Testing second-order perturbation theory for a three-term power-law potential in two dimensions

(a) A particle in two dimensions has H = −∇² + V with V = r²/10 + r − 2/r (ħ²/2m = 1). E₀ is its lowest energy. Let C be the energy through second order in P = r²/10 + r. First order is too high and the second-order term is negative, which suggests E₀ ≥ C. Prove or refute this.
(b) As in (a), with V = r² + r − 2/r and P = r² + r.

Bounds are rounded outwards (lower ones down, upper ones up), and in the proof C is rounded towards E₀. Gaps and percentages come from the rounded numbers as printed.

(a) The ground state has no node, so work among radial states. Here ∇²ψ = ψ″ + ψ′/r, with weight r.

Without P the state is φ = e^(−2r), at energy −4. Averaging over the normalized φ², ⟨rⁿ⁺¹⟩/⟨rⁿ⟩ = (n + 2)/4, so ⟨r⟩ = 1/2, ⟨r²⟩ = 3/8, ⟨r³⟩ = 3/8, ⟨r⁴⟩ = 15/32 and ⟨r⁵⟩ = 45/64. Then the first order is ⟨r²/10 + r⟩ = 3/80 + 1/2 = 43/80. The correction gφ solves −∇²g + 4g′ = −r²/10 − r + 43/80, and matching powers gives g = −r³/120 − 43r²/320. The second order is
  ⟨g(P − 43/80)⟩ = ⟨−r⁵/1200 − 209r⁴/9600 − 1247r³/9600 + 1849r²/25600⟩ = −3/5120 − 209/20480 − 1247/25600 + 5547/204800 = −6639/204800
so C = −4 + 43/80 − 6639/204800 < −3.4949.

For real W(r), integrating ‖ψ′ + Wψ‖² by parts gives H = A†A + U, with A = d/dr + W and U = V + div W − W², where div W = W′ + W/r (it is enough to treat ψ that vanish near r = 0). As A†A ≥ 0, E₀ ≥ inf U, and a number lies under U if the difference can be written with no negative term. With W = br + a, U = (1/10 − b²)r² + (1 − 2ab)r + 2b − a² + (a − 2)/r, and inf U is largest near a = 2.00 and b = 0.258. For W = 13r/50 + 2,
  div W = 13/25 + 2/r and W² = 169r²/2500 + 26r/25 + 4
  U = 81r²/2500 − r/25 − 87/25
  U + 1397/400 = 81r²/2500 − r/25 + 1/80 = (4/125)(r − 5/8)² + r²/2500 ≥ 0
so E₀ ≥ −1397/400 = −3.4925. That exceeds C, so the claim is true here.

Upper bound. The mean energy of any trial state is at least E₀. The state ψ = e^(−ar) has ⟨rⁿ⁺¹⟩/⟨rⁿ⟩ = (n + 2)/(2a), and kinetic energy a². So ⟨H⟩ = a² + 3/(20a²) + 1/a − 4a, which has a minimum near a = 2.13, and a = 13/6 gives E₀ ≤ 169/36 + 27/845 + 6/13 − 26/3 < −3.4787.

So −3.4925 ≤ E₀ ≤ −3.4787, a gap of 0.31% of the kinetic energy (4.50). Numerically (uncertified) E₀ ≈ −3.48837. On the same scale the lower bound misses it by 0.092%, and the upper by 0.21%. C ≈ −3.49492 lies below the numerical E₀ by 0.15% of that scale.

(b) Without P the state is φ = e^(−2r), at energy −4. Averaging over the normalized φ², ⟨rⁿ⁺¹⟩/⟨rⁿ⟩ = (n + 2)/4, so ⟨r⟩ = 1/2, ⟨r²⟩ = 3/8, ⟨r³⟩ = 3/8, ⟨r⁴⟩ = 15/32 and ⟨r⁵⟩ = 45/64. Then the first order is ⟨r² + r⟩ = 3/8 + 1/2 = 7/8. The correction gφ solves −∇²g + 4g′ = −r² − r + 7/8, and matching powers gives g = −r³/12 − 7r²/32. The second order is
  ⟨g(P − 7/8)⟩ = ⟨−r⁵/12 − 29r⁴/96 − 7r³/48 + 49r²/256⟩ = −15/256 − 145/1024 − 7/128 + 147/2048 = −375/2048
so C = −4 + 7/8 − 375/2048 = −6775/2048 < −3.3081.

With W = br + a, U = (1 − b²)r² + (1 − 2ab)r + 2b − a² + (a − 2)/r, and inf U is largest near a = 2.00 and b = 0.434. For W = 5r/12 + 2,
  div W = 5/6 + 2/r and W² = 25r²/144 + 5r/3 + 4
  U = 119r²/144 − 2r/3 − 19/6
  U + 2357/714 = 119r²/144 − 2r/3 + 16/119 = (119/144)(r − 48/119)² ≥ 0
so E₀ ≥ −2357/714 > −3.3012. That exceeds C, so the claim is true here.

Upper bound. The state ψ = e^(−ar) has ⟨rⁿ⁺¹⟩/⟨rⁿ⟩ = (n + 2)/(2a), and kinetic energy a². So ⟨H⟩ = a² + 3/(2a²) + 1/a − 4a, which has a minimum near a = 2.23, and a = 7/3 gives E₀ ≤ 49/9 + 27/98 + 3/7 − 28/3 = −2809/882 < −3.1848.

A more flexible state does better. Take ψ = (1 + 6r/5)φ with φ = e^(−3r), so that ψ′/φ = −18r/5 − 9/5. Averaging over the normalized φ², ⟨rⁿ⁺¹⟩/⟨rⁿ⟩ = (n + 2)/6, so ⟨1/r⟩ = 6, ⟨r⟩ = 1/3, ⟨r²⟩ = 1/6, ⟨r³⟩ = 1/9 and ⟨r⁴⟩ = 5/54. Then
  norm = ⟨36r²/25 + 12r/5 + 1⟩ = 6/25 + 4/5 + 1 = 51/25
  kinetic = ⟨324r²/25 + 324r/25 + 81/25⟩ = 54/25 + 108/25 + 81/25 = 243/25
  potential = ⟨36r⁴/25 + 96r³/25 + 17r²/5 − 47r/25 − 24/5 − 2/r⟩ = 2/15 + 32/75 + 17/30 − 47/75 − 24/5 − 12 = −163/10
and E₀ ≤ (243/25 − 163/10)/(51/25) = −329/102 < −3.2254.

So −3.3012 ≤ E₀ ≤ −3.2254, a gap of 1.5% of the kinetic energy (4.90). Numerically (uncertified) E₀ ≈ −3.23052. On the same scale the lower bound misses it by 1.4%, and the upper bounds −3.1848 and −3.2254 by 0.93% and 0.10%. C ≈ −3.30811 lies below the numerical E₀ by 1.6% of that scale.